Ground state of 24 particles with the Coulomb repulsion 1/r on a spherical cap

24 identical classical particles lie on the part z ≥ 1/2 of the sphere ρ² + z² = 1 (ρ is the distance from the z axis). Each of the 276 pairs adds v = 1/r, with r the straight-line distance. Enclose the lowest energy E₀ over all configurations.

Bounds, including the cost of any other n, are rounded outwards (lower ones down, upper ones up). Gaps come from the printed bounds.

The tangent in r² at r = 1.25 gives v ≥ 1.2 − 0.256r² (rounded outwards). All points lie in a ball of squared radius 0.75, so Σ_pairs r² ≤ 432, and E₀ ≥ 220.6. A regular 24-gon at ρ = 0.86 has the distances 0.225, 0.445, 0.658, 0.86, 1.047, 1.216, 1.365, 1.49, 1.589, 1.661, 1.705, 1.72. Unrounded, they give v = 4.454, 2.246, 1.519, 1.163, 0.9550, 0.8222, 0.7328, 0.6713, 0.6293, 0.6019, 0.5864, 0.5814, so E₀ ≤ 352.2.

The best of 600 numerical descents (point group C1), with its particles grouped by place on the meridian, and with distances and energies from the unrounded positions:
particles | ρ | z | azimuths φ (°) | nearest r | Σv within
1 | 0.0002 | 1 | – | 0.556 | 0
6 | 0.535 | 0.845 | 27 87 147 207 267 327 | 0.48 to 0.49 | 20.513
17 | 0.866 | 0.5 | 0 21 42 63 85 106 127 148 170 191 212 233 254 275 297 318 339 | 0.317 | 157.126
Pairs between rows add 10.782 (1 with 2), 17.000 (1 with 3), 114.024 (2 with 3). The total, verified and rounded up, gives E₀ ≤ 319.445.

Let K(x, x′) = Σ_m K_m(s, s′) cos m(φ − φ′), s being the place on the meridian. If each K_m is a positive semidefinite form in a few functions of s, then Σ_ij K, with i = j included, is a sum of squares. Subtracting it and sharing the one-body terms among the pairs gives E₀ ≥ 276 min [v − 2K(x, x′) + W(x) + W(x′)] with W = −K(x, x)/23. With functions adapted to the trial configuration above, a semidefinite program picks K at sampled positions, and the minimum is then bounded rigorously on small cells that cover all positions. Its dual, the relaxed optimum, is a pair distribution that no configuration need have. The table gives its (uncertified) particle count and mean z in zones cut midway between the rows above. Gaps are relative to 24a|v′(a)| = 75.7, with a = 0.317 the median nearest distance.
functions for m = 0, 1, … | relaxed optimum | lower bound | gap | seconds
4 2 2 1 | 1 at 1, 0.05 at 0.86, 22.95 at 0.5 | 277.2 | 56% | 5.0
5 3 2 2 2 1 1 | 0.04 at 0.99, 4.22 at 0.91, 19.74 at 0.5 | 306.0 | 18% | 5.9
6 5 4 3 3 3 2 2 1 1 1 | 0.75 at 0.99, 5.34 at 0.86, 17.91 at 0.5 | 317.33 | 2.8% | 8.4
8 7 6 6 5 5 4 4 3 3 2 2 1 1 1 1 | 1 at 1, 5.97 at 0.84, 17.03 at 0.5 | 319.377 | 0.090% | 14
11 9 9 8 8 7 7 6 6 5 5 4 4 3 3 2 2 2 1 1 1 1 | 1 at 1, 6 at 0.84, 17 at 0.5 | 319.404 | 0.054% | 14

A harmonic costs nothing on a thin ring where its own sum vanishes. On the trial's largest row, the unrounded angles give Σ_ij cos m(φ − φ′) = 4×10⁻⁸, 0, 0, 0, 1×10⁻⁵, 0.01, 2×10⁻⁹, 0, 0, 9×10⁻⁹, 0.03, 5×10⁻⁵, 0, 0 for m = 1 to 14. Most of the best kernel's gap of 0.041 is lost in passing from sampled positions to whole cells.

The number n of particles with z > cos(3π/32) ≈ 0.957 is 1 in the trial and 1 in the best kernel's relaxed optimum. Once n is fixed, pairs with two, one or no particles there can have separate minima. For n = 1 a new kernel gives 23 × 1.164784 + 253 × 1.156584 ≥ 319.405. One more kernel is made for n = 0 and one for n = 2 to 24 together (70 s in all), and each n takes the best bound from any kernel, the earlier ones included:
n | E, at least
0 | 319.875
1 | 319.405
2 | 319.921
3 | 320.424
4 to 24 | 320.903
Every ground state thus has n = 1, and any other n costs at least 0.43 more. In all, 319.405 ≤ E₀ ≤ 319.445, a gap of 0.053% against the tangent's 131%.